A lower bound from overlapping impurity models for a 12-site piece of the triangular lattice in the Hubbard model

The sites, with one orbital each, lie on a triangular grid:

 1   2   3   4
   5       6   7   8
         9  10  11
              12

The 19 nearest-neighbour bonds are 1–2–3–4, 6–7–8, 9–10–11–12, 1–5, 2–5, 3–6, 4–6, 4–7, 6–9, 6–10, 7–10, 7–11, 8–11 and 10–12. The Hamiltonian is H = −t Σ hᵢⱼ + U Σ nᵢ↑nᵢ↓, where hᵢⱼ = Σσ (c†ᵢσ cⱼσ + h.c.) hops along a bond. Here t = −1 and U = 3, so energies are in units of |t|.

We bound E₀, the lowest energy of this finite lattice model with 10 electrons, by writing H as small impurity models plus free electrons.

Bounds are rounded outwards (lower ones down, upper ones up). Gaps and their percentages come from the printed numbers.

The one-electron levels are −2.157, −1.858, −1.479, −1.382, −1 (twice), −0.290, 0.321, 1.058, 1.722, 2.283 and 3.783, so 10 free electrons leave an open shell, with two in the two orbitals at −1. The best determinant found, with Sᶻ = 1, gives −10.018 and a Lanczos vector of spin 1 over 627,264 determinants gives E₀ ≤ −11.076. The difference, 1.058, serves as the correlation energy.

Let P be the spin-summed density matrix of free electrons at a temperature τ. For τ = 1, the best of seven tried for single sites, the chemical potential is −0.71 and the occupations, each rounded from its full value, are 1.62, 1.52, 1.37, 1.32, 1.14 (×2), 0.79, 0.53, 0.29, 0.16, 0.10 and 0.02. In P, site i is tied to just one other orbital, its bath fᵢ ∝ Σ Pᵢⱼcⱼ over j ≠ i. Since 3n↑n↓ = 1.5(n − 1)² + 1.5(n − 1), we take from H, for each site, the two-orbital piece 1.5(nᵢ − 1)² − vΣσ(c†ᵢσfᵢσ + h.c.) + a(nᵢ − 1) + b(Σσ f†ᵢσfᵢσ − 1), with fᵢ normalized. What remains has no interaction, and the lowest energies of all the parts add up to a lower bound, although the fᵢ overlap. A piece's lowest energy is taken over all electron numbers. Below, fᵢ is row i of 100P, rounded and without its smallest entries, for the first of the equivalent sites; v, a and b are tuned; and the slack is the piece's mean in the symmetry-averaged trial state less its bound.

sites | fᵢ ∝ | v | a | b | energy ≥ | slack
1, 5 | −35c₅ − 33c₂ + 6c₃ | 0.54 | 1.2 | 0.34 | −0.6477 | 0.047
2 | −36c₃ − 33c₁ − 33c₅ + 5c₄ + 4c₆ + 2c₇ | 0.77 | 1.18 | 0.56 | −1.0075 | 0.074
3 | −36c₂ − 32c₄ − 30c₆ + 8c₇ + 6c₁ + 6c₅ + 6c₁₀ + 5c₉ | 0.72 | 1.19 | 0.51 | −0.9286 | 0.079
4 | −32c₃ − 31c₇ − 28c₆ + 9c₁₀ + 8c₉ + 5c₂ + 5c₁₁ + 4c₈ + 2c₁₂ | 0.57 | 1.08 | 0.38 | −0.6764 | 0.119
6 | −33c₉ − 30c₃ − 28c₄ − 27c₁₀ − 25c₇ + 10c₁₁ + 6c₈ + 6c₁₂ + 4c₂ | 0.87 | 0.85 | 0.72 | −1.1467 | 0.114
7 | −32c₈ − 31c₄ − 26c₁₁ − 25c₆ − 24c₁₀ + 10c₁₂ + 9c₉ + 8c₃ + 2c₂ | 0.77 | 1.06 | 0.57 | −0.9906 | 0.118
8 | −33c₁₁ − 32c₇ + 10c₁₀ + 8c₁₂ + 6c₆ + 4c₄ + 2c₉ | 0.48 | 1.18 | 0.29 | −0.5538 | 0.078
9 | −33c₆ − 33c₁₀ + 9c₇ + 8c₄ + 7c₁₁ + 5c₃ + 5c₁₂ + 2c₈ | 0.45 | 1.17 | 0.27 | −0.5109 | 0.102
10 | −33c₉ − 32c₁₂ − 27c₆ − 26c₁₁ − 24c₇ + 10c₈ + 9c₄ + 6c₃ | 0.8 | 0.96 | 0.62 | −1.0304 | 0.112
11 | −33c₈ − 33c₁₂ − 26c₇ − 26c₁₀ + 10c₆ + 7c₉ + 5c₄ | 0.82 | 0.96 | 0.65 | −1.0682 | 0.086
12 | −33c₁₁ − 32c₁₀ + 10c₇ + 8c₈ + 6c₆ + 5c₉ + 2c₄ | 0.5 | 1.18 | 0.3 | −0.5840 | 0.080

The 12 pieces add up to at least −9.7925. H's one-body matrix less theirs has eigenvalues e = −2.284, −1.938, −1.708, −1.656, −1.597 (twice), −1.594, −1.589, −1.574, −1.460, −1.380 and −0.381, and the remainder is Σ e(n − 1) over those orbitals, plus (U/2)(10 − 12) = −3. With 10 electrons Σ e(n − 1) is at least 0.391, so E₀ ≥ −3 + 0.391 − 9.7925 = −12.4015. The 12 pieces' slacks add up to 1.056, which is 80% of the 1.3255 between this and the upper bound.

With P unrounded, τ sets how far the baths reach. A piece can also be a bond with its baths (orthogonalized to it and each other), any one-body terms and tuned shares of U. Each bound is found and verified in about 0.3 s for sites and 1.9 s for bonds, and gaps are shares of the correlation energy.

τ | neighbours' share of Σ Pᵢⱼ², i ≠ j | E₀ ≥ from 12 sites | gap | E₀ ≥ from 19 bonds | gap
0.1 | 76% | −13.197 | 200% | −12.092 | 96%
0.2 | 78% | −13.017 | 183% | −12.047 | 92%
0.3 | 81% | −12.842 | 167% | −11.993 | 87%
0.5 | 87% | −12.576 | 142% | −11.915 | 79%
0.7 | 91% | −12.436 | 129% | −11.918 | 80%
1 | 95% | −12.373 | 123% | −11.943 | 82%
2 | 99% | −12.436 | 129% | −11.982 | 86%

Without baths, the bounds and gaps are −15.595 (427%) for sites, −14.729 (345%) for bonds and −13.100 (191%) for triples. At best, −11.915 ≤ E₀ ≤ −11.076. At other U, the best of those temperatures give:

U | best determinant | E₀ ≤ | τ | E₀ ≥ from sites | gap | τ | E₀ ≥ from bonds | gap
0.5 | −14.7398 | −14.7723 | 0.3 | −15.0052 | 717% | 0.1 | −14.8827 | 340%
1 | −13.742 | −13.872 | 0.5 | −14.307 | 335% | 0.3 | −14.116 | 188%
2 | −11.798 | −12.317 | 1 | −13.158 | 162% | 0.5 | −12.839 | 101%
4 | −8.856 | −10.124 | 1 | −11.849 | 136% | 0.7 | −11.250 | 89%
8 | −6.823 | −8.151 | 2 | −10.860 | 204% | 2 | −9.844 | 127%